Lower bounds from spin-reflection positivity for a 12-site piece of the triangular lattice in the attractive Hubbard model

The sites, with one orbital each, lie on a triangular grid:

 1   2   3   4
   5       6
 7   8   9  10
  11      12

The 18 nearest-neighbour bonds are 1–2–3–4, 7–8–9–10, 1–5, 2–5, 3–6, 4–6, 5–7, 5–8, 6–9, 6–10, 7–11, 8–11, 9–12 and 10–12. The Hamiltonian is H = −t Σ hᵢⱼ + U Σ nᵢ↑nᵢ↓, where hᵢⱼ = Σσ (c†ᵢσ cⱼσ + h.c.) hops along a bond. Here t = 1 and U = −2, so energies are in units of t.

E(N) is the lowest energy of this finite lattice model with N electrons. We certify E(8) and its even neighbours.

Bounds are rounded outwards (lower ones down, upper ones up), unless marked ≈. Differences and percentages come from the printed numbers, and errors marked < are rounded up.

Every multiplet of 8 electrons has a state with four of each spin. Its amplitudes form a 495×495 matrix W, indexed by the up and down occupations a and b. H acts as L(W) = TW + WT + D∘W, where T is the one-body operator for four spinless fermions, ∘ multiplies entries and D(a, b) = −2a·b. So D is minus a Gram matrix.

Replacing a Hermitian W by |W| can't raise that term and changes no other, so some lowest state has W₀ ⪰ 0 (Lieb). If W ≻ 0 and L(W) ⪰ eW, then E(8) tr(W₀W) = tr(W₀L(W)) ≥ e tr(W₀W). This matrix form of Barta's bound needs only 495×495 factorizations for 245,025 amplitudes. The one-electron levels are −3.203, −2.586, −1.985, −1.219, 0.268, 0.473, 0.570, 0.717, 1.372, 1.648, 1.730 and 2.214. W = 1 has L(W) = 2T − 8, so the lowest four give e ≈ 2×(−8.993) − 8 = −25.986. The best determinant found gives −20.68086 and a converged Lanczos vector −21.21067. Errors below are measured from the latter, as shares of the correlation energy between the two, 0.52981.

The matrix exp(−βT) is a number-projected BCS state, and multiplying its entries by exp(−gD), a Gutzwiller factor, keeps it positive. With tr W² = 1 and δ = 10⁻⁷ added to the diagonal, the largest e and the Rayleigh quotient bracket E(8) (a dash is below −100):

β | g = 0 | g = 0.05 | g = 0.1 | g = 0.2 | g = 0.3
0.3 | [−22.7, −16.4] | [−22.9, −15.9] | [−23.1, −15.4] | [−23.4, −14.4] | [−23.8, −13.4]
0.5 | [−21.81, −19.0] | [−21.98, −18.7] | [−22.16, −18.3] | [−22.6, −17.3] | [−22.9, −16.2]
0.7 | [−49, −20.21] | [−21.56, −20.1] | [−21.68, −19.8] | [−22.04, −19.1] | [−22.4, −18.1]
1.5 | [–, −20.78] | [−55, −21.01] | [−29.5, −21.137] | [−21.64, −21.05] | [−21.82, −20.52]
3 | [–, −20.68] | [−70, −20.95] | [−61, −21.116] | [−52, −21.122] | [−45, −20.69]
10 | [–, −20.67] | [–, −20.94] | [–, −21.10] | [–, −21.119] | [–, −20.69]

The best lower bound here, at β = 0.7 and g = 0.05, errs by 66%, and the best upper bound, at β = 1.5 and g = 0.1, by 14%. The latter state's own lower bound is worse than that of W = 1. Lanczos vectors grown from W = 1 needn't be positive, so δ is tuned for their lower bounds.

steps | least eigenvalue of W | δ | E(8) ≥ | error | E(8) ≤ | error
4 | −0.04 | 0.1 | −22.96 | 330% | −18.361 | 538%
8 | −0.01 | 0.1 | −21.69 | 90% | −21.078 | 25%
12 | −9×10⁻⁴ | 0.03 | −21.98 | 145% | −21.2089 | 0.33%
16 | −10⁻⁴ | 0.003 | −21.58 | 70% | −21.21058 | 0.017%
24 | −10⁻⁶ | 3×10⁻⁵ | −21.225 | 2.7% | −21.21067 | <0.002%

After 63 Lanczos steps, W's eigenvalues begin 0.952, 0.132, 0.118, 0.112 and 0.105, and two of the 495 are below 10⁻⁷. With δ = 10⁻⁷ it proves −21.21069 ≤ E(8) ≤ −21.21067, in 1.2 s. Other sectors go the same way.

N | size of W | free electrons | E(N) ≥ | E(N) ≤ | E(N) − E(N − 2)
2 | 12 | −6.406 | −6.7278 | −6.7277 | –
4 | 66 | −11.578 | −12.6413 | −12.6412 | [−5.9136, −5.9134]
6 | 220 | −15.548 | −17.5036 | −17.5035 | [−4.8624, −4.8622]
8 | 495 | −17.986 | −21.2107 | −21.2106 | [−3.7072, −3.7070]
10 | 792 | −17.450 | −22.5734 | −22.5733 | [−1.3628, −1.3626]
12 | 924 | −16.504 | −23.7266 | −23.7265 | [−1.1533, −1.1531]

So at N = 8 the next pair costs 2.3442 to 2.3446 more than the last, against 2.974 for free electrons.